Testing the harmonic approximation for a cosh-type well in two-dimensional hyperbolic space

(a) A particle in two-dimensional hyperbolic space of curvature −1 has H = −∇² + V with V = (1/4) cosh²r − 4 sech²r (ħ²/2m = 1), where r is the distance from a fixed point. E₀ is its lowest energy. Let C be the estimate of E₀ from the harmonic approximation at the minimum of V. Prove or refute the claim E₀ ≥ C.
(b) As in (a), with V = cosh²r − 4 sech²r.
(c) As in (a), with V = 4 cosh²r − 4 sech²r.

Bounds are rounded outwards (lower ones down, upper ones up), and in the proof C is rounded towards E₀. Gaps and percentages come from the rounded numbers as printed.

(a) The ground state has no node, so work among radial states. Here ∇²ψ = ψ″ + ψ′ coth r, with weight sinh r. Put y = sech²r ∈ (0, 1], so that y′ = −2y tanh r, tanh²r = 1 − y and V = 1/(4y) − 4y.

V is least at r = 0, where V ≈ −15/4 + (17/4)r², a 2-dimensional oscillator. So C = −15/4 + 2√(17/4) = √17 − 15/4 > 0.373.

The state ψ = (sech r)^a has ⟨yⁿ⁺¹⟩/⟨yⁿ⟩ = (2a + 2n − 1)/(2a + 2n + 1), and kinetic energy 2a²/(2a + 1). So ⟨H⟩ = 2a²/(2a + 1) + (2a − 1)/(4(2a − 3)) − 4(2a − 1)/(2a + 1), which has a minimum near a = 2.25, and a = 5/2 gives E₀ ≤ 25/12 + 1/2 − 8/3 = −1/12 < −0.083. That is less than C, so the claim is false.

A valid lower bound. For real W(r), integrating ‖ψ′ + Wψ‖² by parts gives H = A†A + U, with A = d/dr + W and U = V + div W − W², where div W = W′ + W coth r. As A†A ≥ 0, E₀ ≥ inf U, and a number lies under U if the difference can be written with no negative term. With W = (a + by) tanh r, U = 1/(4y) + a − a² + (a² − 2ab + a − b − 4)y + (2ab − b² + 3b)y² + b²y³, and inf U is largest near a = 1.94 and b = −0.230. For W = (2 − 3y/10) tanh r,
  div W = 2 + 23y/10 − 9y²/10 and W² = 4 − 26y/5 + 129y²/100 − 9y³/100
  U = 1/(4y) − 2 + 7y/2 − 219y²/100 + 9y³/100
  y(U + 7/20) = 1/4 − 33y/20 + 7y²/2 − 219y³/100 + 9y⁴/100 = (1 − y)[(49/25)(y − 5/14)² + y²(7/50 − 9y/100)] ≥ 0
so E₀ ≥ −7/20 = −0.35.

So −0.350 ≤ E₀ ≤ −0.083, a gap of 7.5% of the zero-point energy (3.56). Numerically (uncertified) E₀ ≈ −0.1893. On the same scale the lower bound misses it by 4.5%, and the upper by 3.0%. C ≈ 0.3731 lies above the numerical E₀ by 16% of that scale.

(b) Put y = sech²r ∈ (0, 1], so that y′ = −2y tanh r, tanh²r = 1 − y and V = 1/y − 4y.

V is least at r = 0, where V ≈ −3 + 5r², a 2-dimensional oscillator. So C = −3 + 2√5 > 1.472.

The state ψ = (sech r)^a has ⟨yⁿ⁺¹⟩/⟨yⁿ⟩ = (2a + 2n − 1)/(2a + 2n + 1), and kinetic energy 2a²/(2a + 1). So ⟨H⟩ = 2a²/(2a + 1) + (2a − 1)/(2a − 3) − 4(2a − 1)/(2a + 1), which has a minimum near a = 2.78, and a = 3 gives E₀ ≤ 18/7 + 5/3 − 20/7 = 29/21 < 1.381. That is less than C, so the claim is false.

A valid lower bound. With W = (a + by + ky²) tanh r, U = 1/y + a − a² + (a² − 2ab + a − b − 4)y + (2ab − 2ak − b² + 3b − 3k)y² + (2ak + b² − 2bk + 5k)y³ + (2bk − k²)y⁴ + k²y⁵, and inf U is largest near a = 3.19, b = −2.02 and k = 0.971. For W = (19/6 − 2y + y²) tanh r,
  div W = 19/6 + 31y/6 − 9y² + 5y³ and W² = 361/36 − 817y/36 + 23y² − 43y³/3 + 5y⁴ − y⁵
  U = 1/y − 247/36 + 859y/36 − 32y² + 58y³/3 − 5y⁴ + y⁵
  y(U − 7/6) = 1 − 289y/36 + 859y²/36 − 32y³ + 58y⁴/3 − 5y⁵ + y⁶ = (y − 3/8)²[(y − 3/4)²[(y − 11/8)² + 137/96] + 8(y − 103/128)² + 559/36864] + (1827/262144 − 547y/147456) ≥ 0
so E₀ ≥ 7/6 > 1.166.

So 1.166 ≤ E₀ ≤ 1.381, a gap of 5.0% of the zero-point energy (4.27). Numerically (uncertified) E₀ ≈ 1.2696. On the same scale the lower bound misses it by 2.4%, and the upper by 2.6%. C ≈ 1.4721 lies above the numerical E₀ by 4.7% of that scale.

(c) Put y = sech²r ∈ (0, 1], so that y′ = −2y tanh r, tanh²r = 1 − y and V = 4/y − 4y.

V is least at r = 0, where V ≈ 8r², a 2-dimensional oscillator. So C = 2√8 = 4√2 < 5.657.

With W = (a + by) tanh r, U = 4/y + a − a² + (a² − 2ab + a − b − 4)y + (2ab − b² + 3b)y² + b²y³, and inf U is largest near a = 4.05 and b = −1.19. For W = (4 − 9y/8) tanh r,
  div W = 4 + 41y/8 − 27y²/8 and W² = 16 − 25y + 657y²/64 − 81y³/64
  U = 4/y − 12 + 209y/8 − 873y²/64 + 81y³/64
  y(U − 91/16) = 4 − 283y/16 + 209y²/8 − 873y³/64 + 81y⁴/64 = (y − 3/5)²[(1 − y)(1737/160 − 81y/64) + 201/800] + 13/10000 + 43y/8000 + y²/64 ≥ 0
so E₀ ≥ 91/16 > 5.687. That exceeds C, so the claim is true here.

Upper bound. The mean energy of any trial state is at least E₀. The state ψ = (sech r)^a has ⟨yⁿ⁺¹⟩/⟨yⁿ⟩ = (2a + 2n − 1)/(2a + 2n + 1), and kinetic energy 2a²/(2a + 1). So ⟨H⟩ = 2a²/(2a + 1) + 4(2a − 1)/(2a − 3) − 4(2a − 1)/(2a + 1), which has a minimum near a = 3.78, and a = 4 gives E₀ ≤ 32/9 + 28/5 − 28/9 = 272/45 < 6.045.

A more flexible state does better. Take ψ = (1 − y/2)φ with φ = (sech r)^(9/2), so that ψ′/φ = (13y/4 − 9/2) tanh r. Averaging over the normalized φ², ⟨yⁿ⁺¹⟩/⟨yⁿ⟩ = (n + 4)/(n + 5), so ⟨1/y⟩ = 4/3, ⟨y⟩ = 4/5, ⟨y²⟩ = 2/3 and ⟨y³⟩ = 4/7. Then
  norm = ⟨1 − y + y²/4⟩ = 1 − 4/5 + 1/6 = 11/30
  kinetic = ⟨81/4 − 99y/2 + 637y²/16 − 169y³/16⟩ = 81/4 − 198/5 + 637/24 − 169/28 = 971/840
  potential = ⟨4/y − 4 − 3y + 4y² − y³⟩ = 16/3 − 4 − 12/5 + 8/3 − 4/7 = 36/35
and E₀ ≤ (971/840 + 36/35)/(11/30) = 1835/308 < 5.958.

So 5.687 ≤ E₀ ≤ 5.958, a gap of 4.6% of the zero-point energy. Numerically (uncertified) E₀ ≈ 5.9375. On the same scale the lower bound misses it by 4.2%, and the upper bounds 6.045 and 5.958 by 1.8% and 0.35%. C ≈ 5.6569 lies below the numerical E₀ by 4.7% of that scale.